The anatomy of a DQG certificate for H₂BBH, (9e, 11o)

The model geometry is planar C2v, with these bond lengths in Å: B1–B2 1.58; B1–H1 1.19; B2–H2, B2–H3 1.21. Angles: B2–B1–H1 180°, H2–B2–B1 121°. H is the Coulomb Hamiltonian of 9 electrons in the 11 natural orbitals of a ²B₁ CASSCF/cc-pVDZ solution, with 2 inner orbitals (2 a₁) kept full. This finite model is defined by its integrals in double precision, and its lower bounds say nothing about the continuum.

Orbitals (C2v labels; main atomic weights):
1 (a₁): σ(B–B, B–H); B2 2s 39%, H2/H3 1s 34%
2 (a₁): σ(B1–H1); B1 2p 41%, H1 1s 40%
3 (b₂): σ(B2–H2, B2–H3); B2 2p 50%, H2/H3 1s 45%
4 (a₁): σ(B1–B2); B2 2p 49%, B1 2s 23%
5 (b₁): π(B1–B2); B1 2p 66%, B2 2p 34%
6 (b₂): σ*(B2–H2, B2–H3); B1 2p 40%, H2/H3 1s 37%
7 (a₁): σ*(B1–B2, B1–H1); B1 2s 45%, H1 1s 28%
8 (a₁): σ*(B2–H2, B2–H3); H2/H3 1s 45%, B2 2s 28%
9 (b₁): π*(B1–B2); B2 2p 64%, B1 2p 34%
10 (a₁): σ*(B1–B2, B1–H1); B1 2p 40%, H1 1s 22%, B2 2p 19%
11 (b₂): σ*(B2–H2, B2–H3); B1 2p 36%, B2 2p 27%, non-valence 21%

The determinant Φ with occupations |22221000000⟩ and unpaired spins up lies at −51.0173 hartree. E is H's lowest doublet eigenvalue, in millihartree (mEh) from there, and −E will be called the correlation energy. Which spin and symmetry blocks of the D, Q and G conditions carry the lower bound, and which squares hold its slack?

Energy bounds are rounded outwards (lower ones down, upper ones up). The gaps and percentages that follow come from the printed numbers, except the channels' shares in Φ and Ψ, which are rounded to add up to 100%.

⟨H⟩ is linear in the one- and two-electron density matrices (the moments), so its minimum under conditions that every state obeys is a lower bound, here certified in interval arithmetic. The minimizing moments are called the optimum. With annihilators a, occupations n = a†a and their total N, ⟨B†B⟩ ≥ 0 for any linear combination B of monomials aa (D), a†a† (Q) or a†a (G). For aaa (T1) or a†aa (T2), the three-electron terms cancel in ⟨B†B + BB†⟩ ≥ 0. T2′ is ⟨B†B + CC†⟩ ≥ 0, where C is of type a†aa and B adds single annihilators to it. The moments are averaged over the doublet (Φ's and Ψ's below, too), and obey the sum rules ⟨S²⟩ = 3/4 and ⟨X(N − 9)⟩ = 0 for X = 1 or a†a. So the 9 electrons form 12 singlet and 24 triplet pairs, and the 13 holes 24 and 54. The singlet operators are P(p,q) = (a_p↑a_q↓ + a_q↑a_p↓)/√2, P(p,p) = a_p↑a_p↓ and C(p,q) = (a†_p↑a_q↑ + a†_p↓a_q↓)/√2, and the triplets are represented by R(p,q) = a_p↑a_q↑ and M(p,q) = a†_p↑a_q↓. Each condition thus splits into a singlet and a triplet channel, which are matrices with a row for each operator.

Full CI (18,856 ²B₁ functions) gives a state Ψ with the leading weights |22221000000⟩ 0.940, |22201200000⟩ 0.0043, |22021200000⟩ 0.0036, |22210010100⟩ 0.0036, |20221020000⟩ 0.0032, |22111101000⟩ 0.0027 and occupations 1.981, 1.978, 1.969, 1.964, 0.990, 0.029, 0.025, 0.021, 0.017, 0.013, 0.012. Ψ proves E ≤ −85.113 and is numerically exact, so a lower bound's gap to that is its own slack. DQG gives E ≥ −121.2 in 1.6 s, a gap of 36.087 mEh, or 42% of the correlation energy.

The multipliers found write H − L = Σ w B†B, with L the bound and w ≥ 0 in mEh, up to the sum rules and the spin average. So in Φ the squares add up to −L = 121.2 mEh. These are the largest, with the leading terms of each normalized B (all such details are uncertified).
block | terms of B that annihilate Φ | its other terms | w | ⟨B†B⟩ in Φ | product
G singlet A₁ | 0.34 C(5,9) + 0.29 C(4,10) + 0.29 C(4,7) + … | −0.30 C(2,2) + 0.20 C(3,3) + 0.12 C(1,1) + 0.11 C(9,5) − 0.08 C(5,5) + … | 1409 | 0.017 | 24.0
G singlet A₁ | 0.50 C(2,10) − 0.47 C(2,7) + 0.29 C(4,10) + … | 0.19 C(2,2) − 0.15 C(4,4) − 0.08 C(7,2) − 0.05 C(6,3) − 0.05 C(5,5) + … | 663 | 0.015 | 9.95
G singlet A₁ | 0.56 C(3,11) + 0.38 C(3,6) + 0.33 C(1,8) + … | 0.22 C(2,2) − 0.13 C(3,3) + 0.06 C(11,3) + 0.05 C(8,1) + 0.05 C(9,5) + … | 557 | 0.015 | 8.36
Q singlet A₁ | 0.61 P†(1,1) + 0.52 P†(3,3) + 0.47 P†(4,4) + … | 0.11 P†(6,6) + 0.06 P†(8,8) + 0.06 P†(9,9) + 0.04 P†(11,11) + 0.04 P†(5,9) + … | 338 | 0.024 | 8.11
That is 42% of the sum.

In Ψ they add up to the gap, and the bound would be exact if every B annihilated Ψ. These are the largest there.
block | terms of B that annihilate Φ | its other terms | w | ⟨B†B⟩ in Ψ | product
G singlet B₁ | 0.48 C(2,9) + 0.46 C(1,5) + 0.37 C(4,5) + … | 0.09 C(5,1) + 0.09 C(5,4) + 0.06 C(9,2) − 0.06 C(7,5) + 0.05 C(8,5) + … | 300 | 0.0080 | 2.40
G singlet A₁ | 0.34 C(5,9) + 0.29 C(4,10) + 0.29 C(4,7) + … | −0.30 C(2,2) + 0.20 C(3,3) + 0.12 C(1,1) + 0.11 C(9,5) − 0.08 C(5,5) + … | 1409 | 0.0016 | 2.25
G singlet B₁ | 0.74 C(1,9) + 0.36 C(2,5) + 0.34 C(5,7) + … | 0.11 C(7,5) + 0.07 C(9,1) + 0.05 C(5,2) + 0.04 C(8,5) + 0.04 C(10,5) + … | 213 | 0.0085 | 1.81
G singlet B₂ | 0.50 C(3,8) − 0.48 C(4,6) − 0.43 C(1,3) + … | −0.08 C(6,4) + 0.05 C(8,3) − 0.02 C(10,3) − 0.02 C(11,2) + 0.01 C(11,4) | 516 | 0.0021 | 1.08
That is 21% of the sum.

Each channel's share of those two sums, over all its squares before rounding, and the bound without it:
channel | rows | in Φ | in Ψ | E ≥ without it | factor on the gap
D singlet | 66 | 15% | 14% | −136.8 | ×1.43
D triplet | 55 | < 1% | 10% | −129.7 | ×1.24
Q singlet | 66 | 13% | 9% | −130.5 | ×1.26
Q triplet | 55 | < 1% | < 1% | −121.2 | ×1.00
G singlet | 121 | 55% | 47% | −946 | ×23.9
G triplet | 121 | 17% | 20% | −136.7 | ×1.43

Without the G singlet, the optimum violates G, for example on orbitals 1 [σ(B–B, B–H)], 4 [σ(B1–B2)], 5 [π(B1–B2)] and 9 [π*(B1–B2)]. Take B₁ = a†₄↑a₁↑ and B₂ = a†₅↑a₉↑.
rounded mean of | Ψ | optimum
B₁†B₁ = n₁↑(1−n₄↑) = n₁↑ − n₁↑n₄↑ | 0.018 | 0.135
B₂†B₂ = (1−n₅↑)n₉↑ = n₉↑ − n₅↑n₉↑ | 0.007 | 0.081
B₁†B₂ = a†₁↑a₄↑a†₅↑a₉↑ = a†₁↑a†₅↑a₉↑a₄↑ | 0.000 | 0.231
In the last column the cross term's size exceeds the Cauchy–Schwarz limit √(0.135×0.081) = 0.105. For B = B₁ − B₂, ⟨B†B⟩ = 0.135 + 0.081 − 2×0.231 = −0.246, against 0.025 in Ψ.

Without the D singlet, the optimum violates D, for example on orbitals 5 [π(B1–B2)] and 9 [π*(B1–B2)]. Take B₁ = a₉↓a₉↑ and B₂ = a₅↓a₅↑.
rounded mean of | Ψ | optimum
B₁†B₁ = n₉↑n₉↓ | 0.001 | 0.008
B₂†B₂ = n₅↑n₅↓ | 0.002 | 0.001
B₁†B₂ = a†₉↑a†₉↓a₅↓a₅↑ | 0.000 | −0.081
In the last column the cross term's size exceeds the Cauchy–Schwarz limit √(0.008×0.001) = 0.003. For B = B₁ + B₂, ⟨B†B⟩ = 0.008 + 0.001 − 2×0.081 = −0.153, against 0.003 in Ψ.

Without the G triplet, the optimum violates G, for example on orbital 1 [σ(B–B, B–H)]. For B = a†₁↑a₁↓, B†B = (1−n₁↑)n₁↓ = n₁↓ − n₁↑n₁↓ has the mean 0.007 in Ψ, but −0.007 in that optimum.

Without the Q singlet, the optimum violates Q, for example on orbitals 4 [σ(B1–B2)] and 5 [π(B1–B2)]. Take B₁ = a†₅↑a†₅↓ and B₂ = a†₄↑a†₄↓.
rounded mean of | Ψ | optimum
B₁†B₁ = (1−n₅↑)(1−n₅↓) = 1 − n₅↑ − n₅↓ + n₅↑n₅↓ | 0.012 | 0.020
B₂†B₂ = (1−n₄↑)(1−n₄↓) = 1 − n₄↑ − n₄↓ + n₄↑n₄↓ | 0.009 | 0.010
B₁†B₂ = a₅↓a₅↑a†₄↑a†₄↓ = a†₄↑a†₄↓a₅↓a₅↑ | 0.000 | −0.059
In the last column the cross term's size exceeds the Cauchy–Schwarz limit √(0.020×0.010) = 0.014. For B = B₁ + B₂, ⟨B†B⟩ = 0.020 + 0.010 − 2×0.059 = −0.088, against 0.021 in Ψ.

Without the D triplet, the optimum violates D, for example on orbitals 2 [σ(B1–H1)], 4 [σ(B1–B2)] and 10 [σ*(B1–B2, B1–H1)]. Take B₁ = a₁₀↑a₄↑ and B₂ = a₁₀↑a₂↑.
rounded mean of | Ψ | optimum
B₁†B₁ = n₄↑n₁₀↑ | 0.0037 | 0.0006
B₂†B₂ = n₂↑n₁₀↑ | 0.0033 | 0.0005
B₁†B₂ = n₁₀↑a†₄↑a₂↑ | −0.0017 | −0.0032
In the last column the cross term's size exceeds the Cauchy–Schwarz limit √(0.0006×0.0005) = 0.0005. For B = B₁ + B₂, ⟨B†B⟩ = 0.0006 + 0.0005 − 2×0.0032 = −0.0053, against 0.0036 in Ψ.

Dropping a single symmetry block of G gives these lower bounds, and factors on the gap.
symmetry | rows | singlet | triplet
A₁ | 49 | −898 (×22.5) | −134.4 (×1.37)
A₂ | 12 | −121.6 (×1.01) | −121.2 (×1.00)
B₁ | 24 | −131.2 (×1.28) | −121.5 (×1.01)
B₂ | 36 | −138.5 (×1.48) | −122.4 (×1.03)

Adding three-index channels to DQG, one at a time:
added | rows | E ≥ | gap closed | seconds
T1 doublet | 440 | −104.60 | 46% | 3.6
T1 quartet | 165 | −119.1 | 5.8% | 2.1
T2′ doublet | 1342 | −86.282 | 97% | 31
T2′ quartet | 605 | −105.7 | 43% | 3.9
all four | 2552 | −86.252 | 97% | 27